Order of two Bloch levels at X in a tetragonal lattice with space group P4₂/mmc

A particle in the infinite continuum has H = −∇² + V, with

V = −0.2 C₁ + 0.2 C₂
C₁ = cos x + cos y
C₂ = cos x cos z − cos y cos z

The coordinates are the phases bᵢ·r of the cell's reciprocal basis, so ∇² = ∂x² + ∂y² + 1.5∂z², with energies in units of ħ²b₁²/2m. Reciprocal vectors G = (h, j, l) have integer entries, and |G|² = h² + j² + 1.5l².

At Bloch vector k = (1/2, 0, 0), sector A is even under (x, y, z) → (−x, y, z), (−x, y, −z) and (−x, −y, −z). Sector B is even under (x, −y, z), and odd under (−x, y, z) and (−x, −y, −z). Bound their lowest levels, E_A and E_B, and Δ = E_B − E_A.

Bounds are rounded outwards (lower ones down, upper ones up). Percentages, and bounds on Δ for this V, come from the printed numbers.

Term by term V ≥ −(0.2×2 + 0.2×2) = −0.8, and subdividing the cell proves V ≥ v = −0.401.

Sector A has symmetrized waves of kinetic energy 0.25, 1.25, 1.75, …, of which ten are needed.

function | kinetic energy t | mean square
f₁ = cos(x/2) | 0.25 | 1/2
f₂ = cos(x/2) cos y | 1.25 | 1/4
f₃ = cos(x/2) cos z | 1.75 | 1/4
f₄ = cos(3x/2) | 2.25 | 1/2
f₅ = cos(x/2) cos y cos z | 2.75 | 1/8
f₆ = cos(3x/2) cos y | 3.25 | 1/4
f₇ = cos(3x/2) cos z | 3.75 | 1/4
f₈ = cos(x/2) cos 2y | 4.25 | 1/4
f₉ = cos(3x/2) cos y cos z | 4.75 | 1/8
f₁₀ = cos(x/2) cos 2y cos z | 5.75 | 1/8

C₁f₁ = (1/2) f₁ + f₂ + (1/2) f₄
C₂f₁ = (1/2) f₃ − f₅ + (1/2) f₇
Vf₁ = −0.1 f₁ − 0.2 f₂ + 0.1 f₃ − 0.1 f₄ − 0.2 f₅ + 0.1 f₇
C₁f₂ = (1/2) f₁ + (1/2) f₂ + (1/2) f₆ + (1/2) f₈
C₂f₂ = −(1/2) f₃ + (1/2) f₅ + (1/2) f₉ − (1/2) f₁₀
Vf₂ = −0.1 f₁ − 0.1 f₂ − 0.1 f₃ + 0.1 f₅ − 0.1 f₆ − 0.1 f₈ + 0.1 f₉ − 0.1 f₁₀

So f₁ has energy θ = 0.25 − 0.1 = 0.15, and squared couplings (after normalization) w₂ = 0.2²/2 = 0.02, w₃ = 0.1²/2 = 0.005, w₄ = 0.1² = 0.01, w₅ = 0.2²/4 = 0.01 and w₇ = 0.1²/2 = 0.005. Orthogonal to f₁ and f₂, H ≥ t + v ≥ 1.75 − 0.401 = 1.349. So E = 0.1168 is a lower bound if the Schur complement of H − E on f₁ and f₂ is nonnegative. Each other function lowers that by at most the product of its couplings over t + v − E, which leaves 1/2 × [[a, b], [b, c]], with
a = 0.0332 − 0.005/1.2322 − 0.01/1.7322 − 0.01/2.2322 − 0.005/3.2322 ≥ 0.01734
c = 0.5166 − 0.005/1.2322 − 0.0025/2.2322 − 0.005/2.7322 − 0.005/3.7322 − 0.0025/4.2322 − 0.0025/5.2322 ≥ 0.50718
|b| = |−0.1 + 0.005/1.2322 + 0.005/2.2322| ≤ 0.09371
As a > 0 and ac ≥ b², E_A ≥ 0.1168. From above, f₁ + u f₂ has energy (0.15 − 0.2 u + 0.575 u²)/(1 + 0.5 u²), and u = 0.2 gives E_A ≤ 0.1304.

Sector B starts at t = 0.25, 1.25, 1.75, …, of which ten are needed.

function | t | mean square
g₁ = sin(x/2) | 0.25 | 1/2
g₂ = sin(x/2) cos y | 1.25 | 1/4
g₃ = sin(x/2) cos z | 1.75 | 1/4
g₄ = sin(3x/2) | 2.25 | 1/2
g₅ = sin(x/2) cos y cos z | 2.75 | 1/8
g₆ = sin(3x/2) cos y | 3.25 | 1/4
g₇ = sin(3x/2) cos z | 3.75 | 1/4
g₈ = sin(x/2) cos 2y | 4.25 | 1/4
g₉ = sin(3x/2) cos y cos z | 4.75 | 1/8
g₁₀ = sin(x/2) cos 2y cos z | 5.75 | 1/8

C₁g₁ = −(1/2) g₁ + g₂ + (1/2) g₄
C₂g₁ = −(1/2) g₃ − g₅ + (1/2) g₇
Vg₁ = 0.1 g₁ − 0.2 g₂ − 0.1 g₃ − 0.1 g₄ − 0.2 g₅ + 0.1 g₇
C₁g₂ = (1/2) g₁ − (1/2) g₂ + (1/2) g₆ + (1/2) g₈
C₂g₂ = −(1/2) g₃ − (1/2) g₅ + (1/2) g₉ − (1/2) g₁₀
Vg₂ = −0.1 g₁ + 0.1 g₂ − 0.1 g₃ − 0.1 g₅ − 0.1 g₆ − 0.1 g₈ + 0.1 g₉ − 0.1 g₁₀

Here θ = 0.25 + 0.1 = 0.35, and w₂ = 0.2²/2 = 0.02, w₃ = 0.1²/2 = 0.005, w₄ = 0.1² = 0.01, w₅ = 0.2²/4 = 0.01 and w₇ = 0.1²/2 = 0.005. Keeping g₁ and g₂, with E = 0.3095 below 1.75 − 0.401:
a = 0.0405 − 0.005/1.0395 − 0.01/1.5395 − 0.01/2.0395 − 0.005/3.0395 ≥ 0.02264
c = 0.52025 − 0.005/1.0395 − 0.0025/2.0395 − 0.005/2.5395 − 0.005/3.5395 − 0.0025/4.0395 − 0.0025/5.0395 ≥ 0.50971
|b| = |−0.1 − 0.005/1.0395 − 0.005/2.0395| ≤ 0.10727
As a > 0 and ac ≥ b², E_B ≥ 0.3095. From above, g₁ + u g₂ has energy (0.35 − 0.2 u + 0.675 u²)/(1 + 0.5 u²), and u = 0.2 gives E_B ≤ 0.3304.

So far 0.1791 ≤ Δ ≤ 0.2136, which already puts A lower. Now let P project on a sector's n functions of least kinetic energy, listed above or not. Ritz's upper bound ignores the rest. Schur's lower bound keeps the couplings to them, but lowers V to −0.401 among them. Aronszajn's lowers W = V + 0.401 ≥ 0 to WP(PWP)⁻¹PW, and also bounds the second level, which Temple's inequality needs.

sector | n | Ritz (upper) | Schur | Aronszajn | Temple | (upper − best lower)/splitting | time
A | 1 | 0.150 | 0.107 | 0.112 | 0.085 | 19% | 4 ms
A | 3 | 0.129 | 0.117 | 0.117 | 0.104 | 6.1% | 5 ms
A | 7 | 0.11904 | 0.11892 | 0.11892 | 0.11850 | 0.061% | 5 ms
A | 17 | 0.1189319 | 0.1189297 | 0.1189298 | 0.1189142 | 0.0011% | 5 ms
B | 1 | 0.350 | 0.296 | 0.301 | 0.261 | 25% | 5 ms
B | 3 | 0.326 | 0.311 | 0.312 | 0.298 | 7.2% | 5 ms
B | 7 | 0.31444 | 0.31427 | 0.31427 | 0.31373 | 0.087% | 4 ms
B | 17 | 0.3142884 | 0.3142850 | 0.3142850 | 0.3142610 | 0.0017% | 5 ms

Hence 0.1953531 ≤ Δ ≤ 0.1953586, and A is lower. Among all the levels at this k (uncertified), E_A is band 1 and E_B is band 2.

First-order perturbation theory gives Δ = 0.2. Second order gives 0.15 − 0.02/1 − 0.005/1.5 − 0.01/2 − 0.01/2.5 − 0.005/3.5 ≈ 0.11624 for A, which is provably too low, by about 1.4% of |Δ|. For B it gives 0.35 − 0.02/1 − 0.005/1.5 − 0.01/2 − 0.01/2.5 − 0.005/3.5 ≈ 0.31624, which is provably too high, by about 1.0% of |Δ|.

By Hellmann–Feynman, ⟨C⟩ is a level's slope in that term's amplitude. The means in the converged states are uncertified, and the last column is proved.

term | mean in f₁ | in state A | in g₁ | in state B | Δ without the term
C₁ | 1/2 | 0.73 | −1/2 | −0.24 | [−0.000001, 0.000001]
C₂ | 0 | −0.07 | 0 | −0.11 | [0.199, 0.200]